Relaxation rate of a birth–death process with stimulated and spontaneous emission

A count n = 0, 1, 2, … rises by one at rate b(n) = 4n²/(n² + 1) + 3(n + 1) (cooperative self-activation + stimulated and spontaneous emission) and falls by one at rate d(n) = 6n + 0.5 min(n, 3) (decay + service). Bound the generator's gap Δ, with no cut-off on n.

Bounds are rounded outwards (lower ones down, upper ones up), and the constant B in Hardy's inequality is rounded up. Percentages come from the printed bounds.

For any observable f, the differences f(n+1) − f(n) decay under a tridiagonal matrix whose row n is −d(n), a(n) = b(n) + d(n+1), −b(n+1). Constants drop out, so its lowest level is Δ. A positive trial vector with successive ratios v(n) gives Chen's Barta-type bound Δ ≥ inf κ(n), κ = a(n) − d(n)/v(n−1) − b(n+1)v(n).
With v = 1, κ = (3n⁴ + 6n³ + 9n² − 2n + 2)/[(n² + 1)(n² + 2n + 2)] for n ≥ 3, and runs 1.5, 2.3, 3.1, 241/85, 2.92, 2.95, …. Its least value is at n = 0, so Δ ≥ 3/2.

From π(n+1)/π(n) = b(n)/d(n+1), the equilibrium π runs 0.46, 0.21, 0.13, 0.081, 0.050, 0.030, 0.017, 0.0099, 0.0056, 0.0031, …, with median 1. Hardy's inequality gives Δ ≥ 1/(4B), where B is the largest product of a tail's probability and the resistance Σ1/(πb) between it and the median. From the unrounded π, the largest on each side are 1/b(0) = 1/3 for n = 0 and 0.200 × 1.22 for n ≥ 3. So Δ ≥ 1/(4 × 0.334) ≥ 0.748.

To force κ ≥ x, take p(n) = b(n+1)v(n) from the pivots p(n) = a(n) − x − b(n)d(n)/p(n−1). Long values of b, d and a are shown to five digits, but used unrounded:
n | b | d | a | p at x = 2.53, rounded down | at 2.54, up
0 | 3 | 0 | 9.5 | 6.97 | 6.96
1 | 8 | 6.5 | 21 | 11.009 | 10.989
2 | 12.2 | 13 | 31.7 | 14.763 | 14.728
3 | 15.6 | 19.5 | 41.1 | 17.964 | 17.906
4 | 319/17 | 25.5 | 1709/34 | 21.098 | 21.002
5 | 284/13 | 31.5 | 1543/26 | 24.199 | 24.041
6 | 921/37 | 37.5 | 5061/74 | 27.288 | 27.025
7 | 27.92 | 43.5 | 77.42 | 30.382 | 29.94
8 | 2011/65 | 49.5 | 86.438 | 33.501 | 32.748
9 | 1392/41 | 55.5 | 7827/82 | 36.675 | 35.373
10 | 3733/101 | 61.5 | 104.46 | 39.951 | 37.661
11 | 2438/61 | 67.5 | 113.47 | 43.409 | 39.294
12 | 6231/145 | 73.5 | 122.47 | – | 39.552
13 | 3908/85 | 79.5 | 131.48 | – | 36.524
14 | 9649/197 | 85.5 | 140.48 | – | 23.282
15 | 5874/113 | 91.5 | 149.48 | – | −57.352
As p(11) ≥ b(12), continue with v = 1. Then κ(12 + j) − 2.53 ≥ (47j⁴ + 2350j³ + 44133j² + 368150j + 1148550)/[100(j² + 24j + 145)(j² + 26j + 170)] ≥ 0, so Δ ≥ 2.53. The pivot −57.352 shows that a finite block has a level at or below 2.54, so Δ ≤ 2.54.

The same two tests, with x optimized:
pivots kept | tail v | Δ ≥ | Δ ≤ | width over the best upper bound | seconds
4 | 1 | 2.39 | 3.82 | 56% | 0.1
7 | 1 | 2.506 | 2.89 | 15% | 0.1
11 | 1 | 2.5302 | 2.595 | 2.6% | 0.1
15 | 1 | 2.53273 | 2.5419 | 0.36% | 0.1
19 | 1 | 2.53296 | 2.5341 | 0.045% | 0.1
22 | 1 | 2.53298 | 2.53320 | 0.0087% | 0.1
26 | 1 | 2.53299 | 2.53302 | 0.0012% | 0.1

So 2.53299 ≤ Δ ≤ 2.53302, a width of 0.0012% of the upper bound. Hardy reaches 30% of that bound, and v = 1 reaches 59%. The test function n has ⟨b⟩/Var n ≈ 8.64/3.37, about 1.01 times that bound (uncertified).